Dicke model of 50 qubits with a direct dipole coupling

N = 50 qubits with Pauli matrices X, Y, Z couple to an untruncated mode through q = a + a† and y = ΣXᵢ/√N. In units of a's quantum,
H = a†a + 0.125ΣZᵢ + 0.3qy + 0.1y².
Enclose the ground energy E over all spin sectors, and ⟨q²⟩.

Bounds and percentage ranges are rounded outwards (lower ends down, upper ends up), and product states' energies are rounded up. Gaps and percentage errors come from the printed numbers.

With |A|² = A†A, a†a = |a − a†|²/4 + q²/4 − 1/2, so the commuting coordinates x = (q, y) have the potential xᵀKx/4, with K = [1, 0.6; 0.6, 0.4]. The qubits' splitting is Δ = 0.25. If their total spin were an oscillator (Holstein–Primakoff), the squared frequencies would be the eigenvalues of diag(1, 0.25)(K + diag(0, 0.25)), so z² − 1.1625z + 0.0725 = 0 and z ≈ 0.0661, 1.10. The unrounded roots estimate E as (Σ√z − 1.25)/2 − 6.25 ≈ −6.2228849. A product state with ⟨X⟩ = 0, and each mode in its best Gaussian state, gives E ≤ −6.150000. Ritz's method on 3321 permutation-symmetric states about it gives E ≤ −6.222889, a gain of C ≈ 0.0729.

From below, subtract |A|²/4 for one operator A on each mode and each qubit, as if the ground state were a Gaussian in x.
For a: A = (a − a†) + 0.97q + 0.46y. Its commutator leaves (0.97 − 1)/2 = −0.015.
For a qubit: A = −icY + 0.5(X − y/√50) + (0.23q + 0.66y)/√50. Its own X has the weight 0.5 + (0.66 − 0.5)/50 = 0.5032, so c = 0.25/0.5032 ≈ 0.4968203 makes the commutator supply 0.125Z. In the sum over the group, Σ(X − y/√N)² = N − y² and its cross terms cancel, so the group costs 50(c² + 0.5²)/4 ≤ 6.210381.
Let W's rows be the linear forms in x that end each A. What is left of K is
K + diag(0, 0.5²) − WᵀW = [0.0062, 0.002; 0.002, 0.0028].
That is positive semidefinite, with the nonzero pivots 0.0062, 0.0022, so E ≥ −0.015 − 6.210381 = −6.225381.

With more digits, and with parts of W left out:
restriction | lower bound | gap/C | time
no x in the mode's A (adiabatic) | −6.674 | 6.2 | 10 ms
W diagonal | −6.501 | 3.8 | 10 ms
no q in the qubits' A | −6.241 | 0.25 | 10 ms
no y in the mode's A | −6.341 | 1.6 | 10 ms
no restriction | −6.222923 | 4.7e-4 | 10 ms
The oscillator estimate is too high by 0.0056% to 0.053% of C.

Re-optimized squares give H + 0.002q² ≥ −6.220471 and H − 0.002q² ≥ −6.225392. Subtracting E ≤ −6.222889 and dividing shows 1.209 ≤ ⟨q²⟩ ≤ 1.2515 in the ground state, where a's vacuum has 1.

With one thing changed, and C taken afresh in each row:
change | product state's ⟨X⟩ | its energy | oscillator estimate | E | gap/C
mode–qubit couplings × 0.25 | 0 | −6.150000 | −6.175956 | [−6.175834, −6.175800] | 0.0013
× 0.5 | 0 | −6.150000 | −6.183836 | [−6.183739, −6.183708] | 9.2e-4
× 0.75 | 0 | −6.150000 | −6.198344 | [−6.198298, −6.198270] | 5.8e-4
× 1.5 | 0.801 | −6.994 | unstable | [−7.097, −7.050] | 0.84
× 2 | 0.971 | −13.745 | unstable | [−13.781, −13.755] | 2.6
each N × 4 | 0 | −24.9000000 | −24.9728849 | [−24.9728947, −24.9728860] | 1.2e-4
each N × 20 | 0 | −124.9000000 | −124.9728849 | [−124.9728883, −124.9728851] | 4.4e-5